Interstitial ordering on the honeycomb lattice, with a hard core, V₂, V₃, V₄ and V₅

The infinite honeycomb lattice consists of the integer points (x, y) with x − y not divisible by 3, with metric R² = x² + xy + y². Each site has an occupation n = 0 or 1, and H = Σ V nᵢnⱼ, counting each pair once, with couplings labelled by symmetry class. No two particles may form a pair of class 1. The particles model guest atoms in one gallery of prismatic sites, ignoring any lower symmetry of the host.

class | R² | example | pairs per site
1 | 1 | (1,0) to (0,1) | 3/2
2 | 3 | (2,0) to (0,1) | 3
3 | 4 | (−1,0) to (1,0) | 3/2
4 | 7 | (−2,0) to (0,1) | 3
5 | 9 | (−2,0) to (1,0) | 3

Bound the least energy per site E₀ at each filling θ from 0 to close packing, for (V₂, V₃, V₄, V₅) = (5, −4, 5, −4), (10, 8, 9, 5), (−4, 2, 1, 3) and (10, 3, −2, −1).

With spatial averages θ = ⟨n⟩ and P = ⟨nᵢnⱼ⟩, the energy per site is E = 3V₂P₂ + (3/2)V₃P₃ + 3V₄P₄ + 3V₅P₅. An inequality that holds in every state of a small cluster can be averaged over all the cluster's symmetry images. That makes it a linear constraint on these moments in any configuration, periodic or not. Below, a, b, c, … are the values on a cluster's sites, in order, and brackets give the classes of their pairs. Coexisting domains of two structures attain the chord between their points (θ, E). Kanamori's method proves a chord to be E₀ by writing E minus the chord as a sum of nonnegative terms.

For (5, −4, 5, −4), E = 15P₂ − 6P₃ + 15P₄ − 12P₅. A search of periodic cells suggests these structures, with moments (θ, P₂, P₃, P₄, P₅):
I: the empty lattice; (0, 0, 0, 0, 0); E = 0
II: particles only at (0,1), with periods (3,0), (0,3) (6-site √3×√3 cell); (1/6, 0, 0, 0, 1/6); E = −2
III: particles only at (1,0), (0,2), with periods (3,0), (0,3) (6-site √3×√3 cell); (1/3, 1/6, 0, 0, 1/3); E = −3/2
IV: particles only where x − y ≡ 1 mod 3 (2-site cell); (1/2, 1/2, 0, 0, 1/2); E = 3/2

On the straight row a (−1,0), b (1,0), c (2,0) [bc excluded; ab in class 3; ac in 5], the integer N = b+c−a has ⟨N⟩ = θ and ⟨N²⟩ = 3θ − 2P₃ − 2P₅, so N(N−1) ≥ 0 gives L₁ = θ − P₃ − P₅ ≥ 0.
Chord I–II is exact, as E + 12θ = 12L₁ + 15P₂ + 6P₃ + 15P₄ ≥ 0.
On the 6-site cluster a (1,−1), b (1,0), c (2,0), d (−1,1), e (0,1), f (0,2) [ab, bc, be, de, ef excluded; ac, ae, bd, bf, ce, df in 2; ad, cf in 3; af, cd in 4], N = a+b+c+d+e+f has ⟨N⟩ = 6θ and ⟨N²⟩ = 6θ + 12P₂ + 4P₃ + 4P₄, so (N−1)(N−2) ≥ 0 gives L₂ = 1 − 6θ + 6P₂ + 2P₃ + 2P₄ ≥ 0.
Chord II–III is exact, as E − (3θ − 5/2) = 12L₁ + (5/2)L₂ + P₃ + 10P₄ ≥ 0.
On the parallelogram a (1,0), b (2,0), c (−1,1), d (0,1) [ab, ad, cd excluded; ac, bd in 2; bc in 4], N = a+b+c+d has ⟨N⟩ = 4θ and ⟨N²⟩ = 4θ + 4P₂ + 2P₄, so (N−1)(N−2) ≥ 0 gives L₃ = 1 − 4θ + 2P₂ + P₄ ≥ 0.
Chord III–IV is exact, as E − (18θ − 15/2) = 12L₁ + (15/2)L₃ + 6P₃ + (15/2)P₄ ≥ 0.
On (1,0), (0,1) [excluded], L₄ = ⟨(1−a)(1−b)⟩ = 1 − 2θ ≥ 0.
Also 1/2 − θ = (1/2)L₄, so IV is close-packed.

So at chemical potential μ the ground state has θ = 1/6 for −12 < μ < 3 and θ = 1/3 for 3 < μ < 18. A linear program at fixed θ also bounds E₀, starting from the range that the one-site moment leaves each term alone (Fréchet's inequalities). The table gives its bound at the θ of II, III and IV as larger clusters are admitted, and the worst gap there, relative to |E| = 2 of II.

θ | 1/6 | 1/3 | 1/2 | gap
each term alone (Fréchet) | −3 | −6 | −9 | 525%
plus L on ≤ 2 sites | −3 | −6 | −9 | 525%
plus L on ≤ 3 sites | −2 | −4 | −6 | 375%
plus L on ≤ 4 sites | −2 | −3/2 | 3/2 | 0
plus L on ≤ 6 sites | −2 | −3/2 | 3/2 | 0

For (10, 8, 9, 5), E = 30P₂ + 12P₃ + 27P₄ + 15P₅. The candidates are:
I: θ = 0, E = 0
V: particles only at (1,0), with periods (2,2), (−2,4) (8-site 2×2 cell); (1/8, 0, 0, 0, 0); E = 0
VI: particles only at (0,1), (2,1), with periods (2,2), (−2,4) (8-site 2×2 cell); (1/4, 0, 1/4, 0, 0); E = 3
VII: particles only at (0,1), (3,1), (1,2), with periods (2,2), (−2,4) (8-site 2×2 cell); (3/8, 1/4, 0, 0, 1/4); E = 45/4
IV: θ = 1/2, E = 45/2

Chord I–V is exact, as E = 30P₂ + 12P₃ + 27P₄ + 15P₅ ≥ 0.
On a (0,−1), b (1,−1), c (−1,0), d (1,0), e (2,0), f (−1,1), g (0,1), k (0,2) [ab, ac, bd, cf, de, dg, fg, gk excluded; ad, af, bc, be, bg, cg, df, dk, eg, fk in 2; ag, bf, cd, ek in 3; ae, bk, ck, ef in 4; ak, ce in 5], N = a+b+c+d+e+f+g+k has ⟨N⟩ = 8θ and ⟨N²⟩ = 8θ + 20P₂ + 8P₃ + 8P₄ + 4P₅, so (N−1)(N−2) ≥ 0 gives L₅ = 1 − 8θ + 10P₂ + 4P₃ + 4P₄ + 2P₅ ≥ 0.
Chord V–VI is exact, as E − (24θ − 3) = 3L₅ + 15P₄ + 9P₅ ≥ 0.
On the sites of L₅, N = a+b+c+d+e+f+g+k has ⟨N⟩ = 8θ and ⟨N²⟩ = 8θ + 20P₂ + 8P₃ + 8P₄ + 4P₅, so (N−2)(N−3) ≥ 0 gives L₆ = 3 − 16θ + 10P₂ + 4P₃ + 4P₄ + 2P₅ ≥ 0.
On a (0,−1), b (1,−1), c (−1,0), d (2,0), e (−1,1), f (2,1), g (0,2), k (1,2), add these lines, whose means follow the arrows:
  −(a + b + c + d + e + f + g + k) → −8θ
  ad + bf + bg + cg + de + ek → 6P₄
  ag + bk + cd + ef → 4P₅
Over 64 allowed states the least sum is −2, so L₇ = 1 − 4θ + 3P₄ + 2P₅ ≥ 0.
Chord VI–VII is exact, as E − (66θ − 27/2) = 3L₆ + (9/2)L₇ + (3/2)P₄ ≥ 0.
On a (1,0), b (2,0), c (0,1), d (0,2) [ab, ac, cd excluded; ad, bc in 2; bd in 3], N = a+b+c+d has ⟨N⟩ = 4θ and ⟨N²⟩ = 4θ + 4P₂ + 2P₃, so (N−1)(N−2) ≥ 0 gives L₈ = 1 − 4θ + 2P₂ + P₃ ≥ 0.
Chord VII–IV is exact, as E − (90θ − 45/2) = (9/2)L₃ + (15/2)L₇ + (21/2)L₈ + (3/2)P₃ ≥ 0.
So θ = 1/8 for 0 < μ < 24, θ = 1/4 for 24 < μ < 66 and θ = 3/8 for 66 < μ < 90. At θ = 1/2 the linear program's bound, with Fréchet's inequalities always kept, drops from 45/2 to 15 without L₇ and 159/8 without L₈. No other single L matters there.

For (−4, 2, 1, 3), E = −12P₂ + 3P₃ + 3P₄ + 9P₅. The candidates are:
I: θ = 0, E = 0
VIII: particles only where x − y ≡ 1, 4, 11, 14 mod 21 (14-site cell); (2/7, 4/21, 0, 0, 2/21); E = −10/7
IX: particles only where x − y ≡ 1, 4, 11, 14 mod 18 (12-site cell); (1/3, 2/9, 0, 1/18, 1/9); E = −3/2
IV: θ = 1/2, E = −3/2

On (−1,0), (2,0), (0,1) [ac, bc in 2; ab in 5], (a+b−c)(a+b−c−1) ≥ 0 gives L₉ = θ − 2P₂ + P₅ ≥ 0.
On the centred triangle a (−1,0), b (2,0), c (0,1), d (−1,3) [ac, bc, cd in 2; ab, ad, bd in 5], N = a+b−c+d has ⟨N⟩ = 2θ and ⟨N²⟩ = 4θ − 6P₂ + 6P₅, so N(N−1) ≥ 0 gives L₁₀ = θ − 3P₂ + 3P₅ ≥ 0.
Chord I–VIII is exact, as E + 5θ = 3L₉ + 2L₁₀ + 3P₃ + 3P₄ ≥ 0.
On a (2,−2), b (0,−1), c (1,−1), d (3,−1), e (−2,0), f (−1,0), g (1,0), k (2,0), l (−1,1), m (2,1), o (−2,2), p (0,2), r (1,2), s (−2,3), t (−1,3), u (1,3), add:
  −(a + b + d + e + f + m + o + r + t + u) − 2(c + k) → −14θ
  −(bg + el + gl + gm + gp + ls + ps + pu) → −8P₂
  ak + cd + eo + lt + op + tu → 6P₃
  af + bk + bo + ce + cm + cp + dr + go + gt + kl + ku + mt → 12P₄
  2(bp + gs + lm) + am + bd + co + cr + eg + es + fk + gu + kt + su → 16P₅
  ae + du − (bs + ms) → 0, in a further class 6, with R² = 12
  br + fm − (bt + mo) → 0, in a further class 7, with R² = 13
Over 2,933 allowed states the least sum is −4, so L₁₁ = 2 − 7θ − 4P₂ + 3P₃ + 6P₄ + 8P₅ ≥ 0.
Chord VIII–IX is exact, as E − (−(3/2)θ − 1) = 5L₉ + (1/2)L₁₁ + (3/2)P₃ ≥ 0.
On a (0,−2), b (−2,0), c (1,0), d (0,1) [cd excluded; ab in 3; ac, bd in 4; ad, bc in 5], N = a+b+c+d has ⟨N⟩ = 4θ and ⟨N²⟩ = 4θ + 2P₃ + 4P₄ + 4P₅, so (N−1)(N−2) ≥ 0 gives L₁₂ = 1 − 4θ + P₃ + 2P₄ + 2P₅ ≥ 0.
Chord IX–IV is exact, as E + 3/2 = 6L₉ + (3/2)L₁₂ + (3/2)P₃ ≥ 0.
So θ = 2/7 for −5 < μ < −3/2 and θ = 1/3 for −3/2 < μ < 0. At θ = 1/3 the linear program's bound drops from −3/2 to −2 without L₉. No other single L matters there.

For (10, 3, −2, −1), E = 30P₂ + (9/2)P₃ − 6P₄ − 3P₅. The candidates are:
I: θ = 0, E = 0
II: θ = 1/6, E = −1/2
X: particles only where 4x − y ≡ 1, 11 mod 12 (8-site cell); (1/4, 0, 1/6, 1/12, 1/12); E = 0
XI: particles only where x − y ≡ 1, 5 mod 9 (6-site cell); (1/3, 1/9, 1/9, 2/9, 0); E = 5/2
XII: particles only where 2x − 5y ≡ 1, 2, 5, 13, 16, 17 mod 24 (16-site cell); (3/8, 1/6, 1/6, 1/6, 1/12); E = 9/2
XIII: particles only at (0,−4), (0,−1), (−4,0), (4,0), (8,0), (0,1), (2,1), (5,1), (1,3), (1,5), (0,7), (1,8), with periods (3,3), (−6,9) (30-site cell); (2/5, 2/9, 7/45, 7/45, 1/9); E = 61/10
IV: θ = 1/2, E = 27/2

On a (1,0), b (0,1), c (3,1), d (0,2) [ab, bd excluded; ad in 2; ac, cd in 4; bc in 5], N = a+b−c+d has ⟨N⟩ = 2θ and ⟨N²⟩ = 4θ + 2P₂ − 4P₄ − 2P₅, so N(N−1) ≥ 0 gives L₁₃ = θ + P₂ − 2P₄ − P₅ ≥ 0.
Chord I–II is exact, as E + 3θ = 3L₁₃ + 27P₂ + (9/2)P₃ ≥ 0.
On the regular hexagon a (1,0), b (2,0), c (0,1), d (2,1), e (0,2), f (1,2) [ab, ac, bd, ce, df, ef excluded; ad, ae, bc, bf, cf, de in 2; af, be, cd in 3], N = a+b+c+d+e+f has ⟨N⟩ = 6θ and ⟨N²⟩ = 6θ + 12P₂ + 6P₃, so (N−1)(N−2) ≥ 0 gives L₁₄ = 1 − 6θ + 6P₂ + 3P₃ ≥ 0.
Chord II–X is exact, as E − (6θ − 3/2) = 3L₁₃ + (3/2)L₁₄ + 18P₂ ≥ 0.
On the centred triangle a (1,−1), b (1,0), c (2,0), d (0,1) [ab, bc, bd excluded; ac, ad, cd in 2], N = a+b+c+d has ⟨N⟩ = 4θ and ⟨N²⟩ = 4θ + 6P₂, so (N−1)(N−2) ≥ 0 gives L₁₅ = 1 − 4θ + 3P₂ ≥ 0.
Chord X–XI is exact, as E − (30θ − 15/2) = 3L₁₃ + (3/2)L₁₄ + 6L₁₅ ≥ 0.
On a (1,0), b (0,1), c (2,1), d (3,1), e (0,2) [ab, be, cd excluded; ac, ae, ce in 2; bc in 3; ad, de in 4; bd in 5], N = a+b−c−d+e has ⟨N⟩ = θ and ⟨N²⟩ = 5θ − 2P₂ − 2P₃ − 4P₄ − 2P₅, so N(N−1) ≥ 0 gives L₁₆ = 2θ − P₂ − P₃ − 2P₄ − P₅ ≥ 0.
Chord XI–XII is exact, as E − (48θ − 27/2) = (15/2)L₈ + 6L₁₅ + 3L₁₆ ≥ 0.
On a (0,−1), b (1,−1), c (3,−1), d (1,0), e (2,0), f (0,1), g (0,2) [ab, bd, ce, de, df, fg excluded; ad, be, bf, cd, dg, ef in 2; af, bc, eg in 3; ae, bg, cf in 4; ac, ag, cg in 5], N = a+b+c+d+e+f+g has ⟨N⟩ = 7θ and ⟨N²⟩ = 7θ + 12P₂ + 6P₃ + 6P₄ + 6P₅, so (N−2)(N−3) ≥ 0 gives L₁₇ = 3 − 14θ + 6P₂ + 3P₃ + 3P₄ + 3P₅ ≥ 0.
Chord XII–XIII is exact, as E − (64θ − 39/2) = 6L₃ + (15/2)L₈ + 9L₁₆ + 2L₁₇ ≥ 0.
On a cluster of 16 sites, optimized weights (not listed), checked on all 2,926 allowed states, give L₁₈ = 32θ − 39P₂ − 14P₃ − 17P₄ + 9P₅ ≥ 0.
Chord XIII–IV is not proved: E − (74θ − 521/22) = (171/22)L₃ + (31/22)L₇ + (29/2)L₈ + (82/11)L₁₆ + (2/11)L₁₈ ≥ 0 falls 2/11 short, at moments (5/11, 4/11, 1/11, 1/11, 3/11) for which no structure was found.
So θ = 1/6 for −3 < μ < 6, θ = 1/4 for 6 < μ < 30, θ = 1/3 for 30 < μ < 48 and θ = 3/8 for 48 < μ < 64. This leaves out the structures next to an unproved chord. At θ = 1/2 the linear program's bound drops from 27/2 to 1053/82 without L₁₆. No other single L matters there.

The searches whose results were kept took 2 s.